Quantum bond vibrations in a C₁₆H₁₄⁻ skeleton with two six-membered rings

In a Su–Schrieffer–Heeger model without Coulomb terms, 17 π electrons in all, each of spin ½, move on 16 carbon atoms, bonded along 1–2–3–4–5–6–7–8–9–10–11–12–13–14–9, 5–10, 12–15–16. The one-electron matrix h has −t on each of the 17 bonds, and each t is the coordinate of its own untruncated oscillator, with the potential (t − 1)²/κ and the quantum ω. In units of an unstrained bond's hopping, κ = 0.4 and ω = 0.2. Enclose the ground energy E, counted from the free oscillators' zero-point energy.

Bounds are rounded outwards (lower ones down, upper ones up), and both terms of a bond's energy are rounded so as to lower it. The tables' gaps come from the printed numbers.

At t = 1, det(x + h) = x¹⁶ − 17x¹⁴ + 114x¹² − 391x¹⁰ + 741x⁸ − 780x⁶ + 433x⁴ − 111x² + 9. The occupied Hückel levels are −2.398, −1.913, −1.678, −1.375, −1.216, −0.872, −0.708, −0.378, 0.378, the last singly, which give −20.698. A Lewis structure that doubles 1–2, 3–4, 5–6, 7–8, 9–14, 10–11, 12–13, at t = 1.4, gives E ≤ −7·2.4 = −16.8.

At any geometry the electrons' energy is at least −tr|X| + μ, with X = h − μ, and tr|X| ≤ tr(A + XA⁻¹X)/2 for every matrix A > 0. That is quadratic in the t's, so H lies above a set of softened harmonic oscillators. For μ = 0 and a diagonal A, each atom adds −A/2. A bond gains −ct², with c the mean of 1/A on its two atoms, and its ground energy is −c/(1 − κc) + (ω/2)(√(1 − κc) − 1).
A = 1.9, as in McClelland's bound, gives E ≥ −16·0.95 − 17(0.6667 + 0.0112) = −26.7243. Better, take A = 1.4 on the two atoms with one bond, 1.8 on the ten atoms with two bonds and 2.2 on the four atoms with three bonds:
two bonds of type 1–2: c = 40/63, 1 − κc = 47/63, energy −0.8511 − 0.0137
five bonds of type 2–2: c = 5/9, 1 − κc = 7/9, energy −0.7143 − 0.0119
eight bonds of type 2–3: c = 50/99, 1 − κc = 79/99, energy −0.633 − 0.0107
two bonds of type 3–3: c = 5/11, 1 − κc = 9/11, energy −0.5556 − 0.0096
So E ≥ −(2·1.4 + 10·1.8 + 4·2.2)/2 − 2·0.8648 − 5·0.7262 − 8·0.6437 − 2·0.5652 = −26.4406.

From above, relaxing the bonds to t = 1 + κp, with p the bond order, moves the levels to −2.94, −2.37, −2.09, −1.72, −1.54, −1.12, −0.94, −0.50, 0.50, at an elastic cost of 2.624. From the unrounded levels, that determinant gives E ≤ −23.312, and mixing in states with one phonon and one electron–hole pair gives E ≤ −23.384 (40 ms). The tables give upper minus lower bound relative to the upper bound's gain over Hückel, here 2.686. The choice A = |X|, with μ at the Fermi level, makes the inequality exact at one geometry, but here μ lies on the half-filled level, so |X| is singular. The first two rows are worked above, and the last bound is a separate certificate with a full matrix A.
A | E ≥ | gap
a number | −26.7243 | 124%
by number of bonds | −26.4406 | 114%
optimized (20 ms) | −23.787 | 15%

The optimized A leaves frequencies of 0.63 to 0.89 times ω. Against the determinant it loses 0.475, 26% of that in the potential's minimum and 74% in zero-point energy, while the phonon admixture gains 0.072. Uncertified:
bonds | relaxed t | mean t in the lower bound
1–2 | 1.33 | 1.33
2–3, 9–10 | 1.21 | 1.20
3–4 | 1.27 | 1.28
4–5 | 1.22 | 1.21
5–6 | 1.22 | 1.23
5–10 | 1.18 | 1.18
6–7 | 1.27 | 1.26
7–8 | 1.26 | 1.26
8–9, 12–13 | 1.23 | 1.22
9–14 | 1.21 | 1.21
10–11, 11–12 | 1.25 | 1.24
12–15 | 1.16 | 1.16
13–14 | 1.29 | 1.29
15–16 | 1.36 | 1.36

one change | range of relaxed t | E ≥, optimized A | E ≤ | gap
ω = 0.03 | as above | −23.447 | −23.324 | 4.7%
ω = 0.3 | as above | −23.954 | −23.414 | 20%
ω = 0.5 | as above | −24.263 | −23.467 | 29%
ω = 1 | as above | −24.954 | −23.569 | 48%
κ = 0.1 | 1.04 to 1.09 | −21.523 | −21.371 | 23%
κ = 0.2 | 1.08 to 1.18 | −22.288 | −22.043 | 18%
κ = 0.3 | 1.12 to 1.27 | −23.041 | −22.714 | 16%
κ = 1.2 | 1.40 to 2.12 | −29.658 | −28.745 | 11%
κ = 1.5 | 1.48 to 2.41 | −31.850 | −30.760 | 11%